Stark shift of 3-chloropropyne at 150 kV/cm

Treat 3-chloropropyne (SMILES C#CCCl) as a rigid rotor with principal axes a, b and c, ignoring nuclear spin. Its calculated dipole (B3LYP/def2-SVPD) is 1.4 D along the a axis and 1.18 D along the b axis. With no angular momentum about the field, a state is a function of the field's direction n = (x, y, z) in the frame (a, b, c). In GHz, with its rounded rotational constants, a coupling of 0.5034 per D·kV/cm and L = −i n×∇ on the unit sphere,

H = 24.5 L_x² + 3 L_y² + 2.72 L_z² − 106x − 89y.

Bound its lowest eigenvalue E, and how well 150 kV/cm orients the dipole. All claims are about this model, not about experiment.

Bounds, including derived ones and any figure marked "at least", are rounded outwards (lower ones down, upper ones up), and the field term's minimum is rounded down. Gaps and percentages come from the printed bounds.

The field term alone gives E ≥ −138.409. To use the kinetic energy, take Barta's bound E ≥ min Hψ/ψ with ψ = exp(k·n). The linear part of this local energy is (5.72k_x − 106)x + (27.22k_y − 89)y, when k_z = 0, and the rest is −24.5(n×k)_x² − 3(n×k)_y² − 2.72(n×k)_z². Cancelling the linear part, with k ≈ (18.5, 3.27, 0), proves E ≥ −1293, worse than before. The better choice k = (2.6, 1.3, 0) has

Hψ/ψ ≈ −91.128x − 53.614y − 4.597x² + 18.387xy − 18.387y² − 61.685z².

Add 61.69(x² + y² + z² − 1), which is zero, and complete the squares:

57.09(x + 0.161y − 0.7981)² + 41.82(y − 0.4655)² + 0.005z² − 107.117.

Done in exact fractions, this gives E ≥ −107.12.

From above, k = (3.3, 1.7, 0) has |⟨n⟩| = coth 2|k| − 1/(2|k|) = 0.8653076, with |k| = 3.712142, and energy (0.8653076/3.712142)(2.86·3.3² + 13.61·1.7² − 106·3.3 − 89·1.7). Hence E ≤ −100.37.

For a convergent ladder, keep the spherical harmonics up to J, and within the rest replace the field term by its minimum, about −138.409. That lowers H and leaves only shell J + 1 coupled; higher shells lie above 2.72(J + 2)(J + 3) − 138.409. At J = 0 the coupled levels solve E = −106²/[3(−132.7 − E)] − 89²/[3(−111.2 − E)], the rest of shell 1 lies at −110.9, and the bound is the least of all these.

J | lower | Ritz (upper) | gap/|E| | time
0 | −165 | 0 | 164% | 4 ms
1 | −152 | −73 | 78% | 5 ms
2 | −135 | −93 | 42% | 4 ms
3 | −114 | −99 | 15% | 5 ms
4 | −101.42 | −100.67 | 0.74% | 7 ms
5 | −100.890 | −100.841 | 0.049% | 8 ms
6 | −100.8611 | −100.8582 | 0.0029% | 10 ms
7 | −100.85970 | −100.85957 | 0.00013% | 10 ms
8 | −100.85965 | −100.85964 | 9.9×10⁻⁶% | 20 ms

So the exponentials miss E by 6.2% from below and 0.49% from above, and the ladder passes them at J = 4 and J = 4. Second-order perturbation theory, −(106²/5.72 + 89²/27.22)/3 = −752, is too low by at least 650. Harmonic libration about the field, with quanta 27.44 and 57.37, gives half their sum less 138.409, or −96, too high by at least 4.8. Taken alone, the dipole along a gives [−82.832, −82.831] and the dipole along b gives [−49.069, −49.068]; their sum is too low by at least 31.

E is concave in the field, and its slope against the relative field is −√(106² + 89²)⟨cos⟩, for the angle between dipole and field. At 148.5 and 151.5 kV/cm it is at least −99.6907 and −102.0298, against at most −100.8596 midway. So (−99.6907 + 100.8596)/0.01 ≤ √(106² + 89²)⟨cos⟩ ≤ (−100.8596 + 102.0298)/0.01, and for 3-chloropropyne ⟨cos⟩ lies in [0.84452, 0.84547]. The last Ritz state has ⟨n⟩ = (0.763, 0.405, 0), uncertified, for a dipole along (0.766, 0.643, 0). The next eigenvalue of this H, 5.72 above E without a field, lies in [−71.12364, −71.12344] by the last row's matrices, which is 29.7360 to 29.7363 above it.

Gaps and ratios use the printed bounds unless stated. Intermediate decimals and uncertified values are each rounded from full precision. The comparisons with E use the table's best bounds, which are tighter than the worked exponentials'.